Density-matrix bounds for doublet BP⁺ as its bond stretches, (7e, 8o)

The bond length is set to r = 1.5, 1.73, 2.1, 2.5, 2.9, 3.5 and 4.3 Å. At each point H is the Coulomb Hamiltonian of 7 electrons in the 8 natural orbitals of a ²A₂ CASSCF/cc-pVTZ solution, with 6 inner orbitals (4 a₁, 1 b₁, 1 b₂) kept full. This finite model is defined by its integrals in double precision, and its lower bounds say nothing about the continuum.

Orbitals at 1.73 Å (C2v labels; main atomic weights):
1 (a₁): σ; P 3s 44%, B 2s 25%
2 (a₁): σ on P; P 3p 43%, P 3s 38%
3 (a₁): σ on B; B 2p 56%, B 2s 38%
4 (b₁), 5 (b₂): π; P 3p 76%, B 2p 21%
6 (a₁): σ*; P 3p 35%, B 2p 15%, B 2s 13%, non-valence 28%
7 (b₁), 8 (b₂): π*; B 2p 51%, P 3p 21%, non-valence 28%

E(r) is H's lowest doublet eigenvalue, in millihartree (mEh) from −364.940 hartree. The correlation energy will mean its depth below Φ, the high-spin determinant of these orbitals with most weight in that state (or the lowest, where none has any). How do the lower bounds hold up along this path, and what do they prove about its shape?

Energy bounds are rounded outwards (lower ones down, upper ones up). The gaps and percentages that follow come from the printed numbers.

⟨H⟩ is linear in the one- and two-electron density matrices (the moments), so its minimum under conditions that every state obeys is a lower bound, here certified in interval arithmetic. The minimizing moments are called the optimum. With annihilators a, occupations n = a†a and their total N, ⟨B†B⟩ ≥ 0 for any linear combination B of monomials aa (D), a†a† (Q) or a†a (G). For aaa (T1) or a†aa (T2), the three-electron terms cancel in ⟨B†B + BB†⟩ ≥ 0. With S_z = S = 1/2, the sum rules are ⟨X(N↑ − 4)⟩ = ⟨X(N↓ − 3)⟩ = ⟨XS₊⟩ = 0 for X = 1 or a†a.

Full CI gives the trial state Ψ (²A₂), which is numerically exact, so the gaps below are the lower bounds' own slack.
r | natural occupations | weight of Φ | correlation energy | E ≤
1.5 Å | 1.98 1.94 1.00 1.00 1.00 0.03 0.03 0.02 | < 0.01 | 104 | −27.834
1.73 Å | 1.98 1.94 1.00 1.00 1.00 0.03 0.03 0.03 | < 0.01 | 107 | −106.440
2.1 Å | 1.97 1.92 1.00 0.99 0.99 0.05 0.03 0.03 | < 0.01 | 115 | −104.29
2.5 Å | 1.97 1.89 1.00 1.00 0.99 0.06 0.05 0.05 | < 0.01 | 123 | −73.65
2.9 Å | 1.96 1.88 1.00 1.00 0.99 0.06 0.06 0.04 | < 0.01 | 121 | −53.229
3.5 Å | 1.97 1.87 1.00 1.00 1.00 0.07 0.07 0.03 | < 0.01 | 101 | −36.393
4.3 Å | 1.97 1.86 1.00 1.00 1.00 0.07 0.07 0.03 | < 0.01 | 101 | −25.930
At every point, Φ is a poor reference. It may lie well above the Hartree–Fock determinant, which would make the relative gaps there look smaller.

Lower bounds, with each gap as a share of the correlation energy:
r | DQ | DQG | DQG+T1 | DQG+T1+T2
1.5 Å | −658 (606%) | −66.0 (37%) | −51.1 (22%) | −29.715 (1.8%)
1.73 Å | −803 (651%) | −140.9 (32%) | −125.86 (18%) | −108.161 (1.6%)
2.1 Å | −1027 (802%) | −141.1 (32%) | −125.5 (18%) | −106.78 (2.2%)
2.5 Å | −1265 (969%) | −107.5 (28%) | −96.4 (18%) | −76.29 (2.1%)
2.9 Å | −1288 (1020%) | −73.7 (17%) | −64.70 (9.5%) | −53.844 (0.51%)
3.5 Å | −1252 (1204%) | −53.60 (17%) | −41.11 (4.7%) | −36.583 (0.19%)
4.3 Å | −1322 (1283%) | −57.7 (31%) | −34.18 (8.2%) | −26.985 (1.0%)
mean seconds | 0.7 | 1.1 | 2.4 | 17

Next is the DQG optimum, uncertified. An eigenvalue is the least value of a condition's mean square over B with coefficients of norm 1 (– if above −10⁻⁵). At every point another doublet is so close that the optimum may resemble a mixture of states.
r | DQG gap | largest difference from Ψ's occupations | T1 eigenvalue | T2 eigenvalue | gap closed by T1
1.5 Å | 38.166 | 0.18 | −0.023 | −0.032 | 39%
1.73 Å | 34.46 | 0.070 | −0.022 | −0.033 | 44%
2.1 Å | 36.81 | 0.056 | −0.028 | −0.040 | 42%
2.5 Å | 33.85 | 0.061 | −0.033 | −0.048 | 33%
2.9 Å | 20.471 | 0.052 | −0.023 | −0.043 | 44%
3.5 Å | 17.207 | 0.10 | −0.037 | −0.043 | 73%
4.3 Å | 31.77 | 0.16 | −0.052 | −0.049 | 74%

At 1.5 Å, where the DQG gap is largest in mEh, Ψ has the leading weights |22111000⟩ 0.950, |20111200⟩ 0.0060, |20111020⟩ 0.0060 (digits are occupations of that point's natural orbitals, in order). The DQG optimum violates T1, for example on orbitals 2 [σ on P] and 3 [σ on B]. For B = a₃↓a₃↑a₂↓ (braces are anticommutators), {B†, B} = n₂↓n₃↑n₃↓ + (1−n₂↓)(1−n₃↑)(1−n₃↓) = 1 − n₂↓ − n₃↑ − n₃↓ + n₂↓n₃↑ + n₂↓n₃↓ + n₃↑n₃↓ has the mean 0.001 in Ψ, but −0.015 in that optimum. Alone, this inequality gives E ≥ −65.6, closing 1.0% of the gap.

That optimum also violates T2, for example on orbitals 3 [σ on B] and 4, 5 [π]. For B = a†₃↑a₅↓a₄↓, {B†, B} = (1−n₃↑)n₄↓n₅↓ + n₃↑(1−n₄↓)(1−n₅↓) = n₃↑ − n₃↑n₄↓ − n₃↑n₅↓ + n₄↓n₅↓ has the mean 0.005 in Ψ, but −0.016 in that optimum. Alone, this inequality gives E ≥ −65.8, closing 0.5% of the gap.

At 1.73 Å, Ψ has the leading weights |22111000⟩ 0.944, |21111100⟩ 0.0072, |20111020⟩ 0.0046. The DQG optimum violates T1, for example on orbitals 2 [σ on P] and 3 [σ on B]. For B = a₃↓a₃↑a₂↓, {B†, B} = n₂↓n₃↑n₃↓ + (1−n₂↓)(1−n₃↑)(1−n₃↓) = 1 − n₂↓ − n₃↑ − n₃↓ + n₂↓n₃↑ + n₂↓n₃↓ + n₃↑n₃↓ has the mean 0.001 in Ψ, but −0.007 in that optimum. Alone, this inequality gains next to nothing.

That optimum also violates T2, for example on orbitals 5 [π], 6 [σ*] and 8 [π*]. Take B₁ = a†₈↓a₆↑a₅↑ and B₂ = a†₆↓a₈↑a₅↑.
rounded mean of | Ψ | DQG
{B₁†, B₁} = n₅↑n₆↑(1−n₈↓) + (1−n₅↑)(1−n₆↑)n₈↓ = n₈↓ + n₅↑n₆↑ − n₅↑n₈↓ − n₆↑n₈↓ | 0.012 | 0.018
{B₂†, B₂} = n₅↑(1−n₆↓)n₈↑ + (1−n₅↑)n₆↓(1−n₈↑) | 0.011 | −0.001
{B₁†, B₂} = −[n₅↑ + (1−n₅↑)]a†₆↑a†₆↓a₈↓a₈↑ = −a†₆↑a†₆↓a₈↓a₈↑ | −0.005 | −0.011
The last column's −0.001 for B₂ is already impossible, and the cross term makes it worse. For B = B₁ + 2B₂, ⟨B†B + BB†⟩ = 0.018 − 4×0.001 − 4×0.011 = −0.030, against 0.036 in Ψ. Alone, this 2×2 block gains next to nothing.

At 4.3 Å, Ψ has the leading weights |22111000⟩ 0.903, |20111200⟩ 0.033, |20111020⟩ 0.033. The DQG optimum violates T1, for example on orbitals 2 [B 2sσ] and 6, 7 [B 2pπ]. For B = a₇↓a₆↓a₂↑, {B†, B} = n₂↑n₆↓n₇↓ + (1−n₂↑)(1−n₆↓)(1−n₇↓) = 1 − n₂↑ − n₆↓ − n₇↓ + n₂↑n₆↓ + n₂↑n₇↓ + n₆↓n₇↓ has the rounded mean 0.000 in Ψ, but −0.046 in that optimum. Alone, this inequality, the better of two tried, gives E ≥ −54.8, closing 9.1% of the gap.

One point's lower bound and another's upper bound enclose E(4.3 Å) − E(1.73 Å), which the trial energies put at 80.51.
conditions | at least | at most | width over that
DQG | −57.7 − (−106.440) = 48.74 | −25.930 − (−140.9) = 114.97 | 82%
DQG+T1 | −34.18 − (−106.440) = 72.26 | −25.930 − (−125.86) = 99.93 | 34%
DQG+T1+T2 | −26.985 − (−106.440) = 79.455 | −25.930 − (−108.161) = 82.231 | 3.4%
Even the last rung cannot show that 1.73 Å is lower than 2.1 Å.